A wire network of seven cells at flux 1/2 per square

· · · 1 2
3 4 5 6 ·
3 · 7 · ·

Equal digits mark the unit squares of one cell, and thin wires follow the cells' outlines. With f = 1/2 flux quanta per square, bound the lowest eigenvalue λ of (−i d/ds − a)², where a is the vector potential along a wire and junctions are Kirchhoff. In a superconductor, λ sets the Little–Parks shift of Tc.

Bounds are rounded outwards (lower ones down, upper ones up). Percentages come from the printed bounds.

From the picture's lower left corner, the junctions are at A(4, 3), B(1, 2), C(2, 2), D(3, 2), E(4, 2), F(1, 1), G(2, 1), H(3, 1). A ring of length P whose flux is δ from an integer costs at least (2πδ/P)². Share out each wire's kinetic energy among rings:

cells enclosed | wires | P | flux | level | share | share×level ≥
1 | AD AE DE | 4 | 1/2 | π²/16 | 1/5 | 0.123
2 | AE AE′ | 4 | 1/2 | π²/16 | 1/5 | 0.123
4 | BC BF CG FG | 4 | 1/2 | π²/16 | 1/5 | 0.123
5 | CD CG DH GH | 4 | 1/2 | π²/16 | 1/5 | 0.123
6 | DE DH EH | 4 | 1/2 | π²/16 | 1/5 | 0.123
7 | GH GH′ | 4 | 1/2 | π²/16 | 1/5 | 0.123
3, 4 | BC BF′ CG FG | 8 | 3/2 | π²/64 | 3/5 | 0.092
3, 4, 5, 7 | BC BF′ CD DH FG GH′ | 12 | 5/2 | π²/144 | 1/5 | 0.013

No wire's shares may exceed 1 in all, and each wire collects share×level from every ring through it. The phase θ is for later.

wire | cells beside it | ℓ | θ = 2πf∫x dy | share used | cost per probability
AD | 1 | 2 | −3π | 1/5 | 0.123
AE | 1, 2 | 1 | −4π | 2/5 | 0.123 + 0.123 = 0.246
AE′ | 2 | 3 | −5π | 1/5 | 0.123
BC | 4 | 1 | 0 | 1 | 0.123 + 0.092 + 0.013 = 0.228
BF | 3, 4 | 1 | −π | 1/5 | 0.123
BF′ | 3 | 5 | π | 4/5 | 0.092 + 0.013 = 0.105
CD | 5 | 1 | 0 | 2/5 | 0.123 + 0.013 = 0.136
CG | 4, 5 | 1 | −2π | 1 | 0.123 + 0.123 + 0.092 = 0.338
DE | 1, 6 | 1 | 0 | 2/5 | 0.123 + 0.123 = 0.246
DH | 5, 6 | 1 | −3π | 3/5 | 0.123 + 0.123 + 0.013 = 0.259
EH | 6 | 2 | −4π | 1/5 | 0.123
FG | 4 | 1 | 0 | 1 | 0.123 + 0.092 + 0.013 = 0.228
GH | 5, 7 | 1 | 0 | 2/5 | 0.123 + 0.123 = 0.246
GH′ | 7 | 3 | π | 2/5 | 0.123 + 0.013 = 0.136

The cheapest wire bounds the whole, so λ ≥ 0.105, set by BF′. From above, London's trial state has constant modulus. If its phase winds (0, 1, 1, 1, 0, 1, 1) times around the cells, its loop currents 2πj obey Kirchhoff's equations, with lengths as resistances and winding − flux as the source:

4j₁ − j₂ − j₆ = −1/2
−j₁ + 4j₂ = 1 − 1/2
6j₃ − j₄ = 1 − 1
−j₃ + 4j₄ − j₅ = 1 − 1/2
−j₄ + 4j₅ − j₆ − j₇ = −1/2
−j₁ − j₅ + 4j₆ = 1 − 1/2
−j₅ + 4j₇ = 1 − 1/2

Thus j ≈ (−0.07448, 0.10638, 0.01988, 0.11931, −0.04266, 0.09572, 0.11433), and Σj×(right side) ≈ 0.27644. Times 4π², over the total length 24, this gives λ ≤ 0.4548. The windings (0, 1, 1, 0, 1, 1, 0) give the next-lowest value, 0.5083.

Solving on each wire gives an exact count. The levels below k² number Σ⌊kℓ/π⌋ plus the negative pivots of the Hermitian matrix with diagonal Σ cot kℓ and off-diagonals −Σexp(iθ)/sin kℓ.

Here every kℓ is below π, so only the pivots count.

k | pivots, A to H | count
0.3897 | 3.87, 4.47, 5.76, 6.59, 5.04, 0.401, 1.19, 0.035 | 0
0.3898 | 3.87, 4.47, 5.75, 6.59, 5.04, 0.398, 1.15, −0.159 | 1

The count gives 0.151866 ≤ λ ≤ 0.151945. The rings reach 69% of that upper bound, and London's exceeds it by 199%.

The three methods at this and other fields:

flux f | rings' bound, best shares | λ | London's bound | windings
1/12 | 0.0263 | 0.0422 to 0.0423 | 0.0424 | (0, 0, 0, 0, 0, 0, 0)
1/6 | 0.101 | 0.165 to 0.166 | 0.170 | (0, 0, 0, 0, 0, 0, 0)
1/4 | 0.149 | 0.268 to 0.269 | 0.325 | (0, 0, 1, 0, 0, 0, 0)
1/3 | 0.0978 | 0.210 to 0.211 | 0.397 | (0, 0, 1, 0, 1, 0, 0)
5/12 | 0.0482 | 0.166 to 0.167 | 0.399 | (1, 0, 1, 0, 1, 0, 0)
1/2 | 0.112 | 0.151866 to 0.151945 | 0.455 | (0, 1, 1, 1, 0, 1, 1)